Densest packings on the rectangular lattice that avoid given separations

The infinite rectangular lattice consists of the integer points (x, y), with metric R² = x² + 2y². Each site has an occupation n = 0 or 1. Pairs fall into symmetry classes, and no two particles may form a pair of an excluded class.

class | R² | example | pairs per site
3 | 3 | (0,0) to (1,1) | 2
4 | 4 | (0,0) to (2,0) | 1
5 | 6 | (0,0) to (2,1) | 2
6 | 8 | (0,0) to (0,2) | 1
7 | 9 | (0,0) to (1,2) | 2

Bound the greatest density θ of this hard-core gas, over all configurations, when the excluded classes are {3, 5}, {3, 4, 5}, {3, 4, 5, 6} or {3, 4, 5, 6, 7}.

An inequality that holds in every state of a small cluster can be averaged over all the cluster's symmetry images. That makes it a linear constraint on θ = ⟨n⟩ in any configuration, periodic or not. Below, a, b, c, … are the values on a cluster's sites, in order, and brackets give the classes of their pairs.

Excluding {3, 5}.
On the pair a (0,0), b (1,1) [excluded], ⟨(1−a)(1−b)⟩ = 1 − 2θ ≥ 0. Hence θ ≤ 1/2.
With particles only where y ≡ 0 mod 2 (2-site cell), θ = 1/2 is attained.

Excluding {3, 4, 5}.
On the triangle a (0,0), b (2,0), c (1,1) [all pairs excluded], only one particle fits, so 1 − 3θ ≥ 0. Hence θ ≤ 1/3.
With particles only where x ≡ 0 mod 3 (3-site cell), θ = 1/3 is attained.

Excluding {3, 4, 5, 6}.
On the rhombus a (0,−1), b (−1,0), c (1,0), d (0,1) [all pairs excluded], only one particle fits, so 1 − 4θ ≥ 0. Hence θ ≤ 1/4.
With particles only at (0,0), (1,2), with periods (2,2), (2,−2) (8-site cell), θ = 1/4 is attained.

Excluding {3, 4, 5, 6, 7}.
On a (0,−1), b (1,−1), c (−1,0), d (0,0), e (1,0), f (2,0), g (−1,1), k (0,1), l (1,1), m (0,2), add these lines, whose means follow the arrows:
  −k − 2(a + b + c + g + l) → −11θ
  2ab + gk + kl − 2(de + ef) → 0, in a further class 1, with R² = 1
  2cg − (dk + km) → 0, in a further class 2, with R² = 2
  2bg − 2fm → 0, in a further class 9, with R² = 12
Over 31 allowed states the least sum is −2, so 2 − 11θ ≥ 0. Hence θ ≤ 2/11.
With particles only where 3x − y ≡ 0, 3 mod 11 (11-site cell), θ = 2/11 is attained.

excluded classes | sites in the largest cluster that the bound uses | upper bound | packing's density | gap relative to that density
{3, 5} | 2 | 1/2 | 1/2 | 0
{3, 4, 5} | 3 | 1/3 | 1/3 | 0
{3, 4, 5, 6} | 4 | 1/4 | 1/4 | 0
{3, 4, 5, 6, 7} | 10 | 2/11 | 2/11 | 0